The order of the low levels of He₄H₂⁸⁺ (line, R = 1.25 bohr)

Two electrons move in the continuum around fixed nuclei: He(1), He(2), He(3), He(4), H(1) and H(2) lie on a line in that order, with spacing R, where R = 1.25. In atomic units Ĥ = h₁ + h₂ + 1/r₁₂, with h = −∇²/2 − 2/r_He(1) − 2/r_He(2) − 2/r_He(3) − 2/r_He(4) − 1/r_H(1) − 1/r_H(2). Energies omit the nuclear repulsion, 1/1.25 + 2/1.25 + 3·4/1.25 + 2·2/2.5 + 2·4/2.5 + 2·2/3.75 + 4/3.75 + 2·2/5 + 2/6.25 ≈ 20.053. The point group is C∞v, of whose rotations about the z axis only multiples of 45° are used to sort the states. Levels are numbered 1¹Σ⁺, 2¹Σ⁺, … in each sector. How much of their order can be proved?

Bounds are rounded outwards (lower ones down, upper ones up). Gaps come from the printed numbers.

The states of h below −2.28 are counted by the eigenvalues above 1 of its Birman–Schwinger kernel. Expanding that in 1710 Sturmians, with a bound on the rest, shows that eigenvalue number 25 is at most 0.998, so there are only 24: 10×σ + 5×π + 2×δ. Gaussian orbitals |i⟩ approximate those, and 2×σ + π more allow for correlation. Bounds on their residuals prove h ≥ Σ eᵢ|i⟩⟨i| − 2.28(1 − P), where P projects on all 28. These are the main ones used below, with their radius about the centre of charge, their mean inverse distance from each kind of centre (which shows where they sit) and their e:

orbital | √⟨r²⟩ | ⟨1/r_He(1)⟩ | ⟨1/r_He(2)⟩ | ⟨1/r_He(3)⟩ | ⟨1/r_He(4)⟩ | ⟨1/r_H(1)⟩ | ⟨1/r_H(2)⟩ | e
1σ | 1.08 | 0.52 | 1.21 | 1.65 | 0.82 | 0.39 | 0.26 | −6.955
2σ | 1.57 | 0.73 | 1.31 | 0.87 | 1.10 | 0.46 | 0.27 | −6.272
3σ | 1.73 | 0.80 | 0.71 | 1.07 | 1.27 | 0.59 | 0.32 | −5.519
4σ | 2.30 | 1.55 | 1.11 | 0.75 | 0.50 | 0.36 | 0.23 | −4.731

Without repulsion a configuration has its bare energy, the sum of its e. A state with an electron outside P is only known to lie above −6.955 − 2.28 = −9.235, a ceiling on every bound from these orbitals. Bazley's projection restores part of the repulsion: by Cauchy–Schwarz, 1/r₁₂ is at least the operator that is (Q r₁₂ Q)⁻¹ on a set Q of configurations and 0 elsewhere, so that replacement lowers every level. Here Q holds all 784 products, and the true Ĥ in the same space gives upper bounds (59 s). Each gap is relative to the level's distance below the one-electron ion at −6.921.

level | leading configuration (uncertified) | its bare energy | lower | upper | gap
1¹Σ⁺ | (1σ)² 90% | −6.955 − 6.955 = −13.910 | −13.028 | −12.916 | 1.9%
1³Σ⁺ | 1σ 2σ 98% | −6.955 − 6.272 = −13.227 | −12.688 | −12.611 | 1.4%
2¹Σ⁺ | 1σ 2σ 91% | −6.955 − 6.272 = −13.227 | −12.320 | −12.189 | 2.5%
3¹Σ⁺ | (2σ)² 57% | −6.272 − 6.272 = −12.544 | −11.915 | −11.788 | 2.6%
2³Σ⁺ | 1σ 3σ 97% | −6.955 − 5.519 = −12.474 | −11.905 | −11.821 | 1.7%
4¹Σ⁺ | 1σ 3σ 55% | −6.955 − 5.519 = −12.474 | −11.563 | −11.410 | 3.4%
3³Σ⁺ | 2σ 3σ 92% | −6.272 − 5.519 = −11.791 | −11.308 | −11.220 | 2.0%
4³Σ⁺ | 1σ 4σ 91% | −6.955 − 4.731 = −11.686 | −11.131 | −11.026 | 2.6%
5¹Σ⁺ | 1σ 4σ 41% | −6.955 − 4.731 = −11.686 | −11.126 | −10.973 | 3.8%

The same calculation puts every other level at −10.812 or above, so exactly 5·1 + 4·3 = 17 states lie lower, counting each level's spin and spatial degeneracy. The proved order is 1¹Σ⁺ < 1³Σ⁺ < 2¹Σ⁺ < {3¹Σ⁺, 2³Σ⁺} < 4¹Σ⁺ < 3³Σ⁺ < {4³Σ⁺, 5¹Σ⁺}, with overlapping enclosures in braces.

Separate Temple–Lehmann bounds with correlated Gaussians narrow 1¹Σ⁺ to [−12.92419, −12.92208], 1³Σ⁺ to [−12.61375, −12.61231], 2³Σ⁺ to [−11.8295, −11.8229], 3³Σ⁺ to [−11.240, −11.222] and 4³Σ⁺ to [−11.058, −11.029].

Where one configuration makes up at least half of both a triplet and a singlet of the same symmetry, the best of these enclosures test Hund's rule. The means are those of the pure configuration in each spin:

configuration | levels | ⟨r₁₂⟩ | ⟨1/r₁₂⟩ | singlet − triplet | lower level
1σ 2σ | 1³Σ⁺, 2¹Σ⁺ | 2.02, 1.22 | 0.575, 1.11 | [0.29231, 0.42475] | triplet
1σ 3σ | 2³Σ⁺, 4¹Σ⁺ | 1.89, 1.72 | 0.612, 0.953 | [0.2599, 0.4195] | triplet